Testing eight moments of three qubits

X, Y, Z are Pauli matrices. Does any state have these means?
  (a) ⟨X₃⟩ = −0.8, ⟨Z₂⟩ = −0.4, ⟨Z₃⟩ = 0.5, ⟨Y₁Y₂⟩ = 0.5, ⟨Z₂X₃⟩ = 0.4, ⟨Z₂Z₃⟩ = −0.1, ⟨Y₁X₂Y₃⟩ = −0.1, ⟨Y₁Y₂Z₃⟩ = 0.5
  (b) ⟨X₃⟩ = −0.1, ⟨Z₂⟩ = 0.9, ⟨Z₃⟩ = 0.8, ⟨Y₁Y₂⟩ = −0.4, ⟨Z₂X₃⟩ = 0.1, ⟨Z₂Z₃⟩ = 0.9, ⟨Y₁X₂Y₃⟩ = 0.3, ⟨Y₁Y₂Z₃⟩ = −0.4
  (c) ⟨X₃⟩ = 0.5, ⟨Z₂⟩ = −0.7, ⟨Z₃⟩ = −0.7, ⟨Y₁Y₂⟩ = 0.7, ⟨Z₂X₃⟩ = −0.3, ⟨Z₂Z₃⟩ = 0.8, ⟨Y₁X₂Y₃⟩ = 0.3, ⟨Y₁Y₂Z₃⟩ = −0.3
  (d) ⟨X₃⟩ = 0, ⟨Z₂⟩ = 0.4, ⟨Z₃⟩ = −0.8, ⟨Y₁Y₂⟩ = 0, ⟨Z₂X₃⟩ = −0.4, ⟨Z₂Z₃⟩ = −0.2, ⟨Y₁X₂Y₃⟩ = 0.2, ⟨Y₁Y₂Z₃⟩ = 0.5

(a) For A = x₁·X₂ + x₂·X₂X₃ + x₃·iY₂X₃ + x₄·Y₁Y₃ + x₅·Y₂Y₃ with real x, every state has ⟨A†A⟩ = xᵀMx ≥ 0. Here Mᵢⱼ is the real part of ⟨Oᵢ†Oⱼ⟩, for the operators O in A:
  M₁₁ = 1; M₁₂ = ⟨X₃⟩; M₁₃ = −⟨Z₂X₃⟩; M₁₄ = ⟨Y₁X₂Y₃⟩; M₁₅ = 0
  M₂₂ = 1; M₂₃ = −⟨Z₂⟩; M₂₄ = 0; M₂₅ = −⟨Z₂Z₃⟩
  M₃₃ = 1; M₃₄ = ⟨Y₁Y₂Z₃⟩; M₃₅ = ⟨Z₃⟩
  M₄₄ = 1; M₄₅ = ⟨Y₁Y₂⟩
  M₅₅ = 1
With the given numbers, M = [[1, −0.8, −0.4, −0.1, 0], [−0.8, 1, 0.4, 0, 0.1], [−0.4, 0.4, 1, 0.5, 0.5], [−0.1, 0, 0.5, 1, 0.5], [0, 0.1, 0.5, 0.5, 1]]. No principal 2 × 2 minor is negative. Completing squares,
  10xᵀMx = (1/10)(10x₁ − 8x₂ − 4x₃ − x₄)² + (1/10)(x₂ + 5x₃ + 5x₄ + 10x₅)² + (1/350)(35x₂ + 3x₃ − 13x₄)² + (9/94150)(86x₃ + 269x₄)² + (1390/269)x₃².

No square has a negative coefficient, which proves nothing by itself. But the means are those of |↑↑↑⟩ + |↑↓↑⟩ + 2|↓↑↑⟩ − |↓↑↓⟩ − 3|↓↓↑⟩ + 2|↓↓↓⟩ (with Z = 1 on ↑), of squared norm 20.

(b) With the given numbers, M = [[1, −0.1, −0.1, 0.3, 0], [−0.1, 1, −0.9, 0, −0.9], [−0.1, −0.9, 1, −0.4, 0.8], [0.3, 0, −0.4, 1, −0.4], [0, −0.9, 0.8, −0.4, 1]]. Completing squares,
  10xᵀMx = (1/10)(10x₁ − x₂ − x₃ + 3x₄)² + (1/10)(−9x₂ + 8x₃ − 4x₄ + 10x₅)² + (1/180)(18x₂ − 19x₃ − 33x₄)² + (1/5220)(−239x₃ + 87x₄)² − (274/29)x₃².

The squared forms are independent, so a negative coefficient makes xᵀMx negative for some x, and no state has these means. For example, A = 2X₂X₃ + iY₂X₃ + Y₁Y₃ + Y₂Y₃ demands 7 − 4⟨Z₂⟩ − 4⟨Z₂Z₃⟩ + 2⟨Y₁Y₂Z₃⟩ + 2⟨Z₃⟩ + 2⟨Y₁Y₂⟩ ≥ 0, but 7 − 4·0.9 − 4·0.9 + 2·(−0.4) + 2·0.8 + 2·(−0.4) = −0.2.

(c) With the given numbers, M = [[1, 0.5, 0.3, 0.3, 0], [0.5, 1, 0.7, 0, −0.8], [0.3, 0.7, 1, −0.3, −0.7], [0.3, 0, −0.3, 1, 0.7], [0, −0.8, −0.7, 0.7, 1]]. Completing squares,
  10xᵀMx = (1/10)(10x₁ + 5x₂ + 3x₃ + 3x₄)² + (1/10)(−8x₂ − 7x₃ + 7x₄ + 10x₅)² + (1/110)(11x₂ − x₃ + 41x₄)² + (1/50710)(461x₃ + 151x₄)² − (5316/461)x₄².

No state has these means: A = 2X₂X₃ − Y₁Y₃ + 2Y₂Y₃ demands 9 − 8⟨Z₂Z₃⟩ − 4⟨Y₁Y₂⟩ ≥ 0, but 9 − 8·0.8 − 4·0.7 = −0.2.

(d) With the given numbers, M = [[1, 0, 0.4, 0.2, 0], [0, 1, −0.4, 0, 0.2], [0.4, −0.4, 1, 0.5, −0.8], [0.2, 0, 0.5, 1, 0], [0, 0.2, −0.8, 0, 1]]. Completing squares,
  10xᵀMx = (2/5)(5x₁ + 2x₃ + x₄)² + (3/80)(7x₃ + 16x₄)² + (2/5)(5x₂ − 2x₃ + x₅)² + (3/5)(−3x₃ + 4x₅)² − (7/16)x₃².

No state has these means: A = X₂ − X₂X₃ − 3iY₂X₃ + Y₁Y₃ − 2Y₂Y₃ demands 16 − 2⟨X₃⟩ + 6⟨Z₂X₃⟩ + 2⟨Y₁X₂Y₃⟩ − 6⟨Z₂⟩ − 4⟨Z₂Z₃⟩ − 6⟨Y₁Y₂Z₃⟩ + 12⟨Z₃⟩ − 4⟨Y₁Y₂⟩ ≥ 0, but 16 + 6·(−0.4) + 2·0.2 − 6·0.4 − 4·(−0.2) − 6·0.5 + 12·(−0.8) = −0.2.